The C2–C5 spin correlation in cyclopentadienone from density matrices under an energy cap

Cyclopentadienone, C₅H₄O, is the planar ring C(O)–CH–CH–CH–CH, numbered 1 to 5 in that order, with O6 on C1. The ring atoms lie on a circle in the yz plane, with z pointing from its centre to C1 and numbers increasing from +z towards +y, and outside bonds are radial. Its bonds, and their symmetric copies, are C1–C2 = 1.51, C2–C3 = 1.35, C3–C4 = 1.49, C1–O6 = 1.21 and C–H = 1.09 Å. Ĥ is the Coulomb Hamiltonian of 6 π electrons (36 more are frozen) in 6 orbitals: π₁² π₂² π₃² of Hartree–Fock (RHF) in cc-pVDZ, and the 3 virtual π combinations closest to the STO-3G space. Its rounded integrals define a finite-basis problem, not the continuum one. Energies are in mEh, with totals counted from E(RHF) = −266.500 Eh. The Fock levels are π₁ −562 (37% on O6), π₂ −447 (28% on O6), π₃ −338 (33% each on C2 and C5), π₄ 112 (20% each on C1 and O6), π₅ 342 (33% each on C3 and C4) and π₆ 367 (43% on C1). Percentages are uncertified weights of orbitals on atoms and, below, of vectors in excitations i → a of the RHF determinant (only the largest are listed).

ψ is the lowest of 95 ¹A₁ states (in C₂v), and A is the C2–C5 spin correlation, the scalar product of the π spins on the two atoms. Operators are projected on these states. Atomic orbitals are the valence STO-3G functions, projected on the active orbitals and Löwdin-orthogonalized. Enclose ⟨A⟩ in ψ by semidefinite programs over the 204 elements of the one- and two-electron density matrices, given the electron number N, the spin S and an upper bound U on the energy. Bounds are rounded outwards. Widths are taken from the printed bounds; other table entries, intermediate steps and diagnostics use unrounded values.

On the ¹A₁ states, verified factorizations give A₋ = −0.75 ≤ A ≤ A₊ = 0.25. Every state has ⟨O†O⟩ ≥ 0 for O ~ aa (D), a†a† (Q) and a†a (G), and ⟨O†O + OO†⟩ ≥ 0 for aaa (T1) and a†aa (T2). For O ~ a†a that keep its spin and spatial symmetry, the eigenstate ψ also obeys 7 Brillouin equations ⟨[Ĥ, O]⟩ = 0 (B) and, being the lowest, stability, ⟨[O†, [Ĥ, O]]⟩ ≥ 0 (St). So ⟨A⟩ lies between the extremes of A over all density matrices that pass these tests and have ⟨Ĥ⟩ ≤ U; no gap is needed. With U = −82.69, from full CI, verified dual solutions give these intervals, whose widths are in units of 0.0273, the distance from RHF's −0.0260 to the uncertified true −0.0533:
conditions | largest block | seconds | energy ≥ | ⟨A⟩ | width
D and occupations ≤ 2 | 13 | 0.24 | −1153 | [−2.26, 1.24] | 130
DQ | 13 | 0.28 | −206 | [−1.25, 0.73] | 73
DQG | 20 | 0.51 | −87.7 | [−0.14, 0.03] | 6.2
DQG + B | 20 | 0.52 | −87.7 | [−0.14, 0.02] | 5.9
DQG + T1 + T2 | 112 | 6.9 | −82.777 | [−0.064, −0.043] | 0.77
DQG + T1 + T2 + B | 112 | 6.7 | −82.777 | [−0.063, −0.044] | 0.70

B removes 5.9% of the DQG width. It cannot raise the energy bound, since the relaxed set is closed under orbital rotations. T1 and T2 take the distance from that bound to U from 5.01 to 0.087, for which a square-root law predicts a width of 0.17×√(0.087/5.01) ≈ 0.022; it is 0.021. Keeping occupations between 0 and 2, DQG + B gives [−0.16, 0.04] without D, [−0.15, 0.04] without Q and [−1.23, 0.73] without G.

On states of this N and S, with the squares O†O sorted by O's spin, the DQG certificates read, with rounded multipliers, A + 0.14 ⪰ 0.00799(U − Ĥ) + squares, whose mean in ψ includes 35% from singlet G, 34% from singlet D and 20% from triplet G; and 0.03 − A ⪰ 0.00685(U − Ĥ) + squares, whose mean in ψ includes 40% from singlet G, 35% from triplet G and 11% from singlet Q. DQG's extreme one-electron density matrices (uncertified) differ most in:
element | at the minimum | in ψ | at the maximum
π₃–π₅ | −0.044 | 0.022 | 0.065
π₂–π₄ | 0.068 | 0.026 | −0.005
π₁–π₄ | 0.010 | 0.027 | 0.065
π₃ | 1.858 | 1.912 | 1.907
The minimum has |⟨[Ĥ, O]⟩| = 33 for the rotation of π₃ into π₅, and a violated doublet T2 condition, led by a†(π₂) a(π₁) a(π₄). The maximum has |⟨[Ĥ, O]⟩| = 26 for the rotation of π₃ into π₅, and a violated doublet T2 condition, led by a†(π₂) a(π₁) a(π₄).

Looser caps give these intervals, beside the extremes over genuine states under the same cap:
cap U | all ¹A₁ states (uncertified) | DQG | DQG + B | DQG + B + St
none | – | [A₋, A₊] | [A₋, A₊] | [A₋, A₊]
0 (RHF) | [−0.43, 0.15] | [−0.45, 0.17] | [−0.41, 0.16] | [−0.41, 0.16]
−77.5 (CISD) | [−0.13, 0.02] | [−0.18, 0.05] | [−0.17, 0.05] | [−0.17, 0.05]
−82.69 (full CI) | [−0.0566, −0.0500] | [−0.14, 0.03] | [−0.14, 0.02] | [−0.14, 0.02]

The RHF value, −0.02596, is first excluded by DQG + T1 + T2, and DQG + T1 + T2 + B proves that correlation in this space lowers ⟨A⟩ by 0.018 to 0.038. ⟨A⟩ is negative, as DQG + T1 + T2 is the first to prove.